Seven s and d bosons between the U(5) and O(6) limits: the lowest L = 0 level

In the interacting boson model of a nucleus, seven bosons occupy one s and five d states. With n_d the number of d bosons, d̃_m = (−1)^m d_(−m) and T_k = [d† × d̃] coupled to rank k,
H = 35 n_d − Q·Q − 2 T₃·T₃, Q = d†s + s†d̃,
in units of the quadrupole strength. Bound E, the lowest energy with angular momentum L = 0.

After allowing for any numerical error, bounds are rounded outwards (lower ones down, upper ones up), and gaps come from the printed numbers. In the pair matrices, diagonal elements are rounded down, and the others away from zero.

Q is a generator of O(6), and Q·Q = σ(σ + 4) − τ(τ + 3) in the labels of O(6) and O(5). Also T₃·T₃ = τ(τ + 3)/2 − L(L + 1)/10. So at L = 0, H = f − σ(σ + 4), with f = 35 n_d, and E is at least the sum of the parts' minima. This L allows τ = 0, 3, 6 with n_d = τ, τ + 2, …, and f is least at n_d = 0, τ = 0. With σ ≤ 7, E ≥ 0 − 77 ≥ −77.00. The two parts both conserve τ, and together are tridiagonal in n_d, since σ(σ + 4) = 7·11 − P†P with P = d̃·d̃ − s². At τ = 0 the diagonal is (−35, 23, 97, 187) and the off-diagonal −(√420, √560, √324), with no eigenvalue below −41.91. Next, τ = 3 has none below 36.87 and τ = 6 none below 133.00. So E ≥ −41.91, which is sharp up to rounding, as these matrices are all of H.

H is also a sum over 21 pairs, once one-body terms are shared among 6 partners. On the pair states (s², d²) of spin 0, (sd, d²) of spin 2 and d² of spin 4, the pair Hamiltonian, rounded so that its lowest eigenvalues can only fall, is [−1.6667, −4.4722; −4.4722, 16], [2.3666, 0; 0, 7.2] and 10, with lowest eigenvalues ≥ −2.7343, 2.3666 and 10. So E ≥ 21·(−2.7343) ≥ −57.43. Fixing ⟨L·L⟩ = 0 gives −48.71. That optimum is no state, since its unrounded moments give ⟨T₃·T₃⟩ ≈ −0.72.

Squares of one-body operators can't be negative, so they can be subtracted from H first, as can any multiple of L·L, which vanishes in this sector. The best choice, rounded, is O₁†·O₁ + 5.628 T₃·T₃ + 0.7628 L·L, with O₁ = −0.261 d†s + 1.362 s†d̃. The pair matrices become [−1.7803, −2.8824; −2.8824, 36.1416], [−1.9985, 0; 0, −1.9984] and −1.9984, with lowest eigenvalues ≥ −1.9982, −1.9985 and −1.9984. So E ≥ 21·(−1.9985) ≥ −41.97. Unrounded, the bound is −41.96. Reoptimized, it falls to −45.38 without the squares of rank 2 and −42.03 without T₃·T₃, while any other one kind can be left out to these digits.

The lowest L = 0 states of the three symmetry limits, and diagonalization (72 states), give upper bounds. The relaxations' moments are uncertified.
source | bound on E | ⟨n_d⟩ | ⟨n_d²⟩ | ⟨Q·Q⟩ | ⟨T₃·T₃⟩
U(5) vibrator | ≤ −34.99 | 0 | 0 | 35.00 | 0
O(6) γ-soft rotor | ≤ 14.88 | 2.63 | 9.00 | 77.00 | 0.00
SU(3) rotor | ≤ 80.14 | 4.31 | 20.36 | 62.80 | 3.92
diagonalization | ≤ −41.90 | 0.22 | 0.46 | 49.44 | 0.00
with squares (30 ms) | ≥ −41.96 | 0.22 | 0.47 | 49.64 | 0.00
pairs and L·L (20 ms) | ≥ −48.71 | 0.29 | 2.00 | 60.15 | −0.72
So −41.91 ≤ E ≤ −41.90, with the lower bound from the tridiagonal matrices. Relative to the quadrupole energy 49.44, the gaps are 71% for the separate Casimirs, 14% for pairs with ⟨L·L⟩ fixed and 0.12% with squares.

Two lower bounds and the upper bound, for even L up to 8:
L | tridiagonal | with squares | E ≤
0 | −41.91 | −41.96 | −41.90
2 | −16.87 | −35.36 | −16.86
4 | 12.33 | −19.78 | 12.34
6 | 45.27 | 4.83 | 45.28
8 | 81.69 | 40.15 | 81.70
E(2) − E(0) lies between 25.03 and 25.05, and the ratio [E(4) − E(0)]/[E(2) − E(0)] between 2.16 and 2.17, which excludes a harmonic vibrator's 2 and a rigid rotor's 10/3.